An electron in a hard sphere with a field gradient and a magnetic field

In atomic units and without spin, H = ½(p + A)² + 9(2z² − x² − y²), with A = 4(−y, x, 0), in the continuum ball r < 1, with ψ = 0 at its wall. Enclose E, the lowest level with L_z = −1 and even parity in z. Levels are counted within that sector.

Bounds are rounded outwards (lower ones and floors down, upper ones up). Gaps come from the printed numbers.

Split off U = 9(2z² − x² − y²) + 8(x² + y²), which is at least −9 in the ball. The rest, including 4L_z, separates, and local energies bound its first levels:
level | orbital | at least | with U = −9
1 | 2p | 6.09 | −2.91
2 | 4f | 20.41 | 11.41
3 | 3p | 25.83 | 16.83
4 | 6h | 39.76 | 30.76

Try f = r(1 − r)Y(1, −1), where Y(ℓ, m) are normalized spherical harmonics with Condon–Shortley signs.
  (2z² − x² − y²)Y(1, −1) = r²[−(2/5)Y(1, −1) + (6√14/35)Y(3, −1)], and ⟨r²⟩ = 5/12.
  (x² + y²)Y(1, −1) = r²[(4/5)Y(1, −1) − (2√14/35)Y(3, −1)], and ⟨r²⟩ = 5/12.
With ⟨½p²⟩ = 21/2, E ≤ 10.5 − 4 − 1.5 + 8/3 ≤ 7.67, and the variance is 37.05. Temple's bound E ≥ ⟨H⟩ − variance/(ρ − ⟨H⟩) needs a floor ρ under level 2 but above ⟨H⟩, and 11.41 is one.

To raise it, replace U by sU − 9(1 − s), so that every level rises with s. A floor ρ for one level then stays valid at larger s. There, each negative root of (H − ρ)v = μ(H − ρ)²v in a basis gives a floor ρ + 1/μ for one of the levels below (Lehmann). With 56 polynomials, and each s chosen beforehand from their Ritz values:
s | floor used | new floors, from level 1 | seconds, given the matrices
1 | 30.76 for level 4 | 6.97, 23.66, 27.16 | 0.002
With ρ = 23.66 as the floor for level 2, the single function f gives about 7.667 − 37.05/15.99, so E ≥ 5.3. Two orthogonal functions, each normalized, do better:
function | row of H | row of H² | coefficient
r(1 − r)Y(1, −1) | 7.667, 3.253 | 95.830, 227.393 | 5
r(1 − r)(r − 5/8)Y(1, −1) | 3.253, 29.807 | 227.393, 1437.100 | −1
That mixture has ⟨H⟩ ≈ 188.952/26 ≈ 7.267, ⟨H²⟩ ≈ 1558.92/26 ≈ 59.958 and variance 7.15, so 6.83 ≤ E ≤ 7.27.

Lehmann's lower bound is Temple's for the best mixture. Here it and Ritz's upper bound use polynomials in r, x, y and z that vanish at the wall, and Δ ≈ 16.7 is the distance to level 2.
degree | functions | Lehmann from 11.41 | Lehmann from 23.66 | Ritz | gap/Δ | seconds, given the matrices
2 | 1 | −2.3 | 5.3 | 7.7 | 0.14 | 0.003
3 | 2 | 5.7 | 6.83 | 7.20 | 0.022 | 0.003
4 | 4 | 6.54 | 6.938 | 7.007 | 0.0041 | 0.003
5 | 6 | 6.955 | 6.9712 | 6.9738 | 1.6e-4 | 0.003
6 | 9 | 6.961 | 6.97163 | 6.97253 | 5.4e-5 | 0.003
8 | 16 | 6.972007 | 6.972074 | 6.972085 | 6.6e-7 | 0.003

The best function has ⟨2z² − x² − y²⟩ ≈ −0.194 (f has −0.167) and ⟨x² + y²⟩ ≈ 0.311 (f has 0.333), and its largest weights are 0.9907 on Y(1, −1), 0.0092 on Y(3, −1) and 3.7e-5 on Y(5, −1) (uncertified).

Scaling the applied fields:
factor | steps in s | level 2's floor before | after | lower | upper
0.1 | 0 | 23.11 | 23.11 | 9.5806 | 9.5807
0.3 | 1 | 20.51 | 23.86 | 8.6778 | 8.6779
0.7 | 1 | 15.31 | 23.55 | 7.4186 | 7.4187
1 | 1 | 11.41 | 23.66 | 6.9720 | 6.9721
1.3 | 2 | 7.51 | 24.08 | 6.9443 | 6.9444